A correlation in the Ising ferromagnet on the quartz net with two types of bond

The infinite quartz net has sites A, B and C in each cell (x,y,z). With a bare letter meaning cell 0, the bonds of type 1 are the translates of A–B, A–B(−1,0,0), A–C(−1,0,−1) and A–C(0,−1,−1); those of type 2 are the translates of B–C and B–C(0,−1,0). Each site has a spin + or −, and δᵢⱼ is 1 for equal spins and 0 otherwise. The Boltzmann weight has a factor (3/2)^δᵢⱼ for each bond of type 1 and (5/2)^δᵢⱼ for each bond of type 2. Up to a shift of the energy's zero, that is H = −ΣJσᵢσⱼ with βJ₁ = 0.203 and βJ₂ = 0.458. Bound ⟨δᵢⱼ⟩ on sites B and C(0,−1,0), averaged over the lattice's symmetries, in any periodic Gibbs state.

Bounds are rounded outwards (lower ones down, upper ones up), and the gaps between them come from the printed numbers.

Averaging over lattice symmetries and reversing all spins keeps a state Gibbs. In a Gibbs state any finite set of free sites has Boltzmann probabilities given its boundary (the Dobrushin–Lanford–Ruelle equations), but the boundary's distribution is unknown. So any quantity's average lies between its least and greatest conditional mean, and terms that average to zero by symmetry may be added to it first. The tables give these conditional means, with one boundary state for each distinct row of means, and in each ⟨X⟩ is the wanted average.

Let site 0 = B be free, with the boundary 1 = A, 2 = A(1,0,0), 3 = C, 4 = C(0,−1,0). Take X = (δ₀₃ + δ₀₄)/2.
boundary | odds +:− | X
++++ | 225:16 | 225/241
+++− | 9:4 | 1/2
++−− | 9:25 | 25/34
+−++ | 25:4 | 25/29
X is least at +++−, so ⟨X⟩ ≥ 1/2. X is greatest at ++++, so ⟨X⟩ ≤ 225/241.

Let sites 0 = C(0,−1,0) and 1 = B be free, with the boundary 2 = A(1,−1,1), 3 = A(0,0,1), 4 = B(0,−1,0), 5 = A, 6 = A(1,0,0), 7 = C. Take X = δ₀₁ and Y = (δ₀₄ + δ₁₇)/2. By symmetry ⟨X⟩ = ⟨Y⟩.
boundary | odds ++:+−:−+:−− | X | Y | X − (11/21)(X − Y) | X + (2/3)(X − Y)
++++++ | 2025:144:144:64 | 2089/2377 | 2169/2377 | 0.896 | 6107/7131
+++++− | 2025:900:144:400 | 0.699 | 0.609 | 0.652 | 0.759
++++−+ | 225:36:16:16 | 241/293 | 251/293 | 0.840 | 0.800
++++−− | 225:225:16:100 | 325/566 | 0.6846 | 0.632 | 0.501
+++−−+ | 225:81:16:36 | 261/358 | 547/716 | 0.747 | 0.706
+++−−− | 900:2025:64:900 | 0.463 | 0.752 | 0.614 | 0.270
++−++− | 81:36:36:100 | 181/253 | 136/253 | 0.622 | 0.834
++−+−+ | 225:36:100:100 | 325/461 | 525/922 | 0.634 | 0.795
++−+−− | 9:9:4:25 | 34/47 | 63/94 | 0.696 | 0.759
++−−−+ | 225:81:100:225 | 450/631 | 325/631 | 0.60939 | 0.845
+−++−+ | 25:4:4:4 | 29/37 | 29/37 | 0.784 | 0.784
+−++−− | 25:25:4:25 | 50/79 | 50/79 | 0.633 | 0.633
X − (11/21)(X − Y) is least at ++−−−+, so ⟨X⟩ ≥ 0.6093. X + (2/3)(X − Y) is greatest at ++++++, so ⟨X⟩ ≤ 6107/7131.

Using every such identity gives a linear program for the boundary states' probabilities. Each row below adds one set of free sites, which replaces any that it contains. Gaps are relative to |⟨δᵢⱼ⟩ − 1/2|, the distance from random states, which is 0.217 at the Monte Carlo estimate ⟨δᵢⱼ⟩ ≈ 0.717.
region added | unknowns | ⟨δᵢⱼ⟩ ≥ | ⟨δᵢⱼ⟩ ≤ | gap | time
each single site | 11 | 0.500 | 0.918 | 193% | 0.01 s
C(0,−1,0), B | 25 | 0.611 | 0.852 | 111% | 0.01 s
B(−1,0,0), A | 52 | 0.621 | 0.834 | 98% | 0.03 s
B, C, B(0,1,0) | 104 | 0.664 | 0.808 | 66% | 0.04 s
C(−1,−1,0), B(−1,0,0), A | 200 | 0.664 | 0.794 | 60% | 0.07 s
C(0,−1,0), B, C, B(0,1,0) | 400 | 0.682 | 0.783 | 47% | 0.2 s
B(0,−1,0), C(0,−1,0), A(1,−1,0), A, B | 928 | 0.685 | 0.769 | 39% | 1 s
C(0,−1,0), B(−1,0,0), C(−1,0,0), A, B, A(0,0,1) | 1,488 | 0.686 | 0.764 | 36% | 3 s

In row 6, the range is [0.531, 0.847] from one region and its own symmetries alone, the same with identities between single sites and [0.681, 0.784] with those between pairs. The largest shifts, in total variation, that each neighbour alone can cause in a site's distribution sum to as much as 2×5/26 + 2×189/442 ≈ 1.24, so Dobrushin's criterion does not apply. With the weight (3/2)^(δᵢⱼ) changed to w^(δᵢⱼ), row 6 gives [0.698, 0.734] at w = 8/7, [0.695, 0.745] at w = 5/4, [0.642, 0.867] at w = 2 and [0.548, 0.951] at w = 3.